Casimir bounds for Fe₉ as a polyhedron of 2 triangles, 4 quadrilaterals and 1 hexagon

Sites 1…8 are Fe³⁺ (s = 5/2); site 9 is Fe²⁺ (s = 2). H = Σ J Sᵢ·Sⱼ over 14 bonds (model values, cm⁻¹):
J = 60 on 1–7, 3–5
J = 30 on 1–2, 1–8, 2–3, 3–4, 4–5, 5–6, 6–7, 7–8
J = −4 on 2–9, 4–9, 6–9, 8–9
Bound E₀, the lowest of its 8,398,080 energies, by splitting H into solvable pieces.

Bounds are rounded outwards (lower ones down, upper ones up). Gaps, the slack and its shares come from the printed numbers.

If H is a sum of pieces, E₀ is at least the sum of their lowest eigenvalues. S(A) sums the spins on the sites A, so S(A)² = Σ s(s+1) + 2Σ Sᵢ·Sⱼ. Two such spins of sizes a and b, coupled to c (written a ⊗ b → c), have S(A)·S(B) = [c(c+1) − a(a+1) − b(b+1)]/2. Images are under the 4 symmetries generated by (1 3)(4 8)(5 7) and (1 5)(2 6)(3 7)(4 8).

Minimizing each bond, E₀ ≥ −8×30×(5/2)×(5/2 + 1) − 2×60×(5/2)×(5/2 + 1) − 4×4×2×(5/2) = −3230. That would need S₁·S(2,7,8) = −3×8.75 = −26.25, below its minimum −21.25.

A star is a site with some of its neighbours. A linear program shares the couplings among stars:
  30 S₁·S(2,7,8) ≥ −30×(5/2)×(15/2 + 1) = −637.5; likewise S₃·S(2,4,5), S₅·S(3,4,6) and S₇·S(1,6,8)
  −4 S₂·S₉ ≥ −4×(5/2)×2 = −20; likewise S₆·S₉
  −4 S₄·S₉ ≥ −4×(5/2)×2 = −20; likewise S₈·S₉
Pairs in several pieces get their full J: 2×30 = 60 on 1–7 (and pairs equivalent by symmetry). So E₀ ≥ −4×637.5 − 2×20 − 2×20 = −2630. No weights do better: ⟨Sᵢ·Sⱼ⟩ = −6.25 on 1–2, 1–8, 2–3, 3–4, 4–5, 5–6, 6–7, 7–8; −8.75 on 1–7, 3–5; 5 on 2–9, 4–9, 6–9, 8–9 obeys all such inequalities at this energy. But it makes S(1,7,8)² = 26.25 + 2×(−8.75 − 2×6.25) = −16.25, below its minimum 0.75.

Adding triangles:
  15 S₁·S(2,7) ≥ −15×(5/2)×(5 + 1) = −225; likewise S₃·S(2,5), S₅·S(3,6) and S₇·S(1,6)
  15 S(1,7,8)² ≥ 15×(1/2)×(3/2) = 11.25; likewise S(3,4,5)²
  15 S₂·S(1,3) ≥ −15×(5/2)×(5 + 1) = −225; likewise S₆·S(5,7)
  −4 S₂·S₉ ≥ −4×(5/2)×2 = −20; likewise S₆·S₉
  −4 S₄·S₉ ≥ −4×(5/2)×2 = −20; likewise S₈·S₉
Pairs in several pieces get their full J: 2×15 = 30 on 1–2; 30 + 2×15 = 60 on 1–7 (and pairs equivalent by symmetry). Subtract the squares' s(s+1) terms, 90×8.75 = 787.5. So E₀ ≥ −4×225 + 2×11.25 − 2×225 − 2×20 − 2×20 − 787.5 = −2195. Bicliques such as S(1,9)·S(2,8) gain nothing.

S(A)², S(B)² and S(A)·S(B) commute, so mixed pieces are solvable too, bonded or not:
  17.2 S₁·S(2,7,8) + 3.3 S(2,7,8)² is least at 5/2 ⊗ 13/2 → 4: 17.2×(−18.75) + 3.3×48.75 = −161.625 [4 images]
  −4 S₂·S(5,7,9) + 0.9 S(5,7,9)² is least at 5/2 ⊗ 5 → 15/2: −4×12.5 + 0.9×30 = −23 [2 images]
  −1.8 S₉·S(1,7,8) + S(1,7,8)² is least at 2 ⊗ 3/2 → 7/2: −1.8×3 + 3.75 = −1.65 [2 images]
  11.8 S₁·S(2,7) + 2 S(2,7)² is least at 5/2 ⊗ 5 → 5/2: 11.8×(−15) + 2×30 = −117 [4 images]
  S₂·S(1,3) − 0.9 S(1,3)² is least at 5/2 ⊗ 5 → 5/2: (−15) − 0.9×30 = −42 [2 images]
  −6.6 S₂·S(4,5) + 2.1 S(4,5)² is least at 5/2 ⊗ 3 → 11/2: −6.6×7.5 + 2.1×12 = −24.3 [4 images]
  −2.2 S₉·S(4,8) ≥ −2.2×2×5 = −22
Pairs in several pieces get their full J: 17.2 + 11.8 + 1 = 30 on 1–2; 1.8 − 1.8 = 0 on 1–3, 1–9; 6.6 + 4 − 4 − 6.6 = 0 on 1–6; 2×17.2 + 2×11.8 + 2 = 60 on 1–7; 17.2 + 6.6 + 4.2 + 2 = 30 on 1–8; 6.6 − 6.6 = 0 on 2–4; −1.8 − 2.2 = −4 on 4–9 (and pairs equivalent by symmetry). Subtract the squares' s(s+1) terms, 78.4×8.75 + 1.8×6 = 696.8. So E₀ ≥ −4×161.625 − 2×23 − 2×1.65 − 4×117 − 2×42 − 4×24.3 − 22 − 696.8 = −2063.8.

Any state's mean energy bounds E₀ from above. A collinear state with 2, 5, 7 down frustrates 1–8, 2–9, 3–4 and gives −2×375 − 6×187.5 − 3×20 + 20 + 2×187.5 = −1540. In a coupled state Sᵢ acts as gᵢS(A) (projection theorem), with g = 1 at first. Joining A to B adds the energy K times the product S(A)·S(B), where K = Σ J gᵢgⱼ over the bonds between them:
  Align S(2,5) to 5: g = 1/2.
  Align S(4,9) to 9/2: g = 4/9 for s = 2 and 5/9 for s = 5/2, inner bonds −4×5 = −20.
  S(2,5) with S₃, 5 ⊗ 5/2 → 5/2: product (8.75 − 30 − 8.75)/2 = −15, K = 30×(1/2) + 60×(1/2) = 45, energy −675; g scales by (30 − 15)/8.75 = 12/7 and −5/7.
  S(2,3,5) with S₇, 5/2 ⊗ 5/2 → 5: product (30 − 8.75 − 8.75)/2 = 6.25, K = 0, energy 0; g scales by 1/2 and 1/2.
  S(2,3,5,7) with S₆, 5 ⊗ 5/2 → 5/2: product (8.75 − 30 − 8.75)/2 = −15, K = 30×(3/7) + 30×(1/2) = 195/7, energy −2925/7; g scales by (30 − 15)/8.75 = 12/7 and −5/7.
  S₁ with S(2,3,5,6,7), 5/2 ⊗ 5/2 → 1: product (2 − 8.75 − 8.75)/2 = −7.75, K = 30×(36/49) + 60×(6/7) = 3600/49, energy −27900/49; g scales by 1/2 and 1/2.
  S(1,2,3,5,6,7) with S₈, 1 ⊗ 5/2 → 3/2: product (3.75 − 2 − 8.75)/2 = −3.5, K = 30×(1/2) + 30×(3/7) = 195/7, energy −97.5; g scales by (2 − 3.5)/3.75 = −2/5 and 7/5.
  S(1,2,3,5,6,7,8) with S(4,9), 3/2 ⊗ 9/2 → 6: product (42 − 3.75 − 24.75)/2 = 6.75, K = −4×(−36/245)×(4/9) + 30×(6/49)×(5/9) + 30×(−36/245)×(5/9) − 4×(1/7)×(4/9) − 4×(4/9)×(7/5) = −708/245, energy −4779/245.
So E₀ ≤ −20 − 675 − 2925/7 − 27900/49 − 97.5 − 4779/245 < −1799.2, with S = 6.

method | certified E₀ | relative gap to −1913.0
14 bonds | ≥ −3230.0 | 69%
+ 43 stars | ≥ −2630.0 | 37%
+ 2 triangles | ≥ −2195.0 | 15%
+ 4 bicliques | ≥ −2195.0 | 15%
19 pieces as above | ≥ −2063.8 | 7.9%
best mixed pieces found (0.1 s) | ≥ −2037.3 | 6.5%
SDP, ⟨O†O⟩ ≥ 0 for O linear in the spins (13 moments, <0.1 s) | ≥ −2305.6 | 21%
SDP, O quadratic (204 moments, 0.1 s) | ≥ −1940.6 | 1.4%
collinear | ≤ −1540.0 | 19%
coupled | ≤ −1799.2 | 5.9%
matrix-product state (80 multiplets kept, S = 6, 2 s) | ≤ −1913.0 | 0

Uncertified ⟨Sᵢ·Sⱼ⟩, averaged over images, in the matrix-product state (coupled state in brackets): −7.00 (−6.78) on 1–2, −6.58 (−7.07) on 1–7, −1.95 (−0.84) on 1–8, 1.41 (−0.01) on 2–9, 4.78 (4.60) on 4–9. The last split's slack, −1913 + 2063.8 = 150.8, divides among its pieces by how far their means in that state (from unrounded correlations) exceed their minima:
piece | mean | minimum | share with images
17.2 S₁·S(2,7,8) + 3.3 S(2,7,8)² | −148 | −161.625 | 36%
11.8 S₁·S(2,7) + 2 S(2,7)² | −105.2 | −117 | 31%
−6.6 S₂·S(4,5) + 2.1 S(4,5)² | −16.9 | −24.3 | 20%
−4 S₂·S(5,7,9) + 0.9 S(5,7,9)² | −18.8 | −23 | 6%
S₂·S(1,3) − 0.9 S(1,3)² | −39.5 | −42 | 3%
−1.8 S₉·S(1,7,8) + S(1,7,8)² | 0.7 | −1.65 | 3%
−2.2 S₉·S(4,8) | −21.03 | −22 | 1%